Counting the levels of the Cornell potential for charmonium

In the continuum in three dimensions, H = −0.625∇² + V(r), in GeV and GeV⁻¹, for two quarks of mass 1.6, with V(r) = −0.25/r + 0.2r. For E = 2.4, 2 and 1.5, limit the number N(ℓ) of levels below E with angular momentum ℓ, and the total Σ(2ℓ + 1)N(ℓ).

Limits and their constants are rounded outwards to the digits shown (lower ones down, upper ones up), before being turned into whole counts. The tables' limits and the percentages come from the printed numbers.

In t = ln r, N(ℓ) counts the levels of −d²/dt² − q below −λ², where λ = ℓ + ½ and q = r²(E − V)/0.625. At E = 2.4, q = 0.08r(5 + 48r − 4r²), which peaks at r ≈ 8.1 and vanishes at 12.1. As q ≤ 85.14 ≤ 9.5², only ℓ ≤ 8 can count (Hardy). Each nodal interval needs its own share of ∫q₊^p dt, where q₊ = max(q, 0) (Bargmann for p = 1, otherwise Glaser–Martin–Grosse–Thirring):
∫q₊ dt ≈ 96.981, times 1/2, gives N ≤ 48.491/λ
∫q₊² dt ≈ 5550.0, times 3/16, gives N ≤ 1041/λ³
∫q₊⁴ dt ≈ 2.7734×10⁷, times 945/8192, gives N ≤ 3200000/λ⁷
∫√q₊ dt ≈ 16.545, times 2/π, gives N ≤ 10.54, as V is monotonic (Calogero–Cohn)
Solvable wells in t, with y ∝ r^b, give both limits. Morse's c + A(2y − y²) has ⌈(√A − √(λ² − c))/|b| − ½⌉ levels. A negative count means none. Interval arithmetic proves:
(a) Aimed at ℓ = 0, y = (r/8.1)² allows q ≥ 85(2y − y²), so N ≥ ⌈4.109 − λ/2⌉.
(b) Aimed at ℓ = 0, y = (r/8.1)^(3/2) allows q ≤ 0.01 + 87(2y − y²), so N ≤ ⌈5.719 − 2√(λ² − 0.01)/3⌉.
The table has the three integral limits that depend on λ, which are to be rounded down, and the lettered ones, which are to be rounded up. Then come the range that all the limits prove, Calogero and Cohn's included, and the true N from a validated node count.
ℓ | p=1 | p=2 | p=4 | (a) | (b) | proved | N
0 | 96.99 | 8330 | 410000000 | 3.85 | 5.40 | 4–6 | 5
1 | 32.4 | 309 | 188000 | 3.35 | 4.73 | 4–5 | 4
2 | 19.4 | 66.7 | 5250 | 2.85 | 4.06 | 3–5 | 4
3 | 13.9 | 24.3 | 498 | 2.35 | 3.39 | 3–4 | 3
4 | 10.8 | 11.5 | 85.7 | 1.85 | 2.72 | 2–3 | 3
5 | 8.82 | 6.26 | 21.1 | 1.35 | 2.06 | 2–3 | 2
6 | 7.47 | 3.80 | 6.53 | 0.85 | 1.39 | 1–2 | 2
7 | 6.47 | 2.47 | 2.40 | 0.35 | 0.72 | 1 | 1
8 | 5.71 | 1.70 | 0.999 | −0.15 | 0.06 | 0 | 0
The total, 148, is bracketed by 4 + 12 + 15 + 21 + 18 + 22 + 13 + 15 = 120 and 6 + 15 + 25 + 28 + 27 + 33 + 26 + 15 = 175. For ℓ ≤ 8, Bargmann alone allows 822, and all the integrals 385. Numerically, as λ rises from ½, N drops at λ ≈ 1.27, 3.08, 4.87, 6.63 and 8.36. These have Σλ ≈ 24.21 and Σλ³ ≈ 1022, which are 50% and 98% of their Lieb–Thirring limits, 48.491 and 1041.

At E = 2, q = 0.08r(5 + 40r − 4r²), which peaks at r ≈ 6.7 and vanishes at 10.1. As q ≤ 50.09 ≤ 7.5², only ℓ ≤ 6 can count. The integrals are about 57.358, 1928.1, 3333400 and 12.835, so N ≤ 28.68/λ, 361.6/λ³, 384600/λ⁷ and 8.18.
(a) Aimed at ℓ = 0, y = (r/6.7)² allows q ≥ 50(2y − y²), so N ≥ ⌈3.035 − λ/2⌉.
(b) Aimed at ℓ = 0, y = (r/6.7)^(3/2) allows q ≤ 0.01 + 51(2y − y²), so N ≤ ⌈4.261 − 2√(λ² − 0.01)/3⌉.
ℓ | p=1 | p=2 | p=4 | (a) | (b) | proved | N
0 | 57.4 | 2900 | 49300000 | 2.78 | 3.94 | 3–4 | 4
1 | 19.2 | 108 | 22600 | 2.28 | 3.27 | 3–4 | 3
2 | 11.5 | 23.2 | 631 | 1.78 | 2.60 | 2–3 | 3
3 | 8.20 | 8.44 | 59.8 | 1.28 | 1.93 | 2 | 2
4 | 6.38 | 3.97 | 10.3 | 0.78 | 1.27 | 1–2 | 1
5 | 5.22 | 2.18 | 2.53 | 0.28 | 0.60 | 1 | 1
6 | 4.42 | 1.32 | 0.79 | −0.22 | −0.07 | 0 | 0
The total, 62, is bracketed by 3 + 9 + 10 + 14 + 9 + 11 = 56 and 4 + 12 + 15 + 14 + 18 + 11 = 74.

At E = 1.5, q = 0.08r(5 + 30r − 4r²), which peaks at r ≈ 5.1 and vanishes at 7.66. As q ≤ 22.02 ≤ 5.5², only ℓ ≤ 4 can count. The integrals are about 25.533, 375.82, 125390 and 8.7205, so N ≤ 12.77/λ, 70.47/λ³, 14470/λ⁷ and 5.56.
(a) Aimed at ℓ = 0, y = (r/5.1)² allows q ≥ 22(2y − y²), so N ≥ ⌈1.845 − λ/2⌉.
(b) Aimed at ℓ = 0, y = (r/5.1)^(3/2) allows q ≤ 0.02 + 22(2y − y²), so N ≤ ⌈2.627 − 2√(λ² − 0.02)/3⌉.
ℓ | p=1 | p=2 | p=4 | (a) | (b) | proved | N
0 | 25.6 | 564 | 1860000 | 1.59 | 2.31 | 2–3 | 2
1 | 8.52 | 20.9 | 847 | 1.09 | 1.64 | 2 | 2
2 | 5.11 | 4.52 | 23.8 | 0.59 | 0.97 | 1 | 1
3 | 3.65 | 1.65 | 2.25 | 0.09 | 0.30 | 1 | 1
4 | 2.84 | 0.78 | 0.39 | −0.41 | −0.37 | 0 | 0
The total, 20, is bracketed by 2 + 6 + 5 + 7 = 20 and 3 + 6 + 5 + 7 = 21.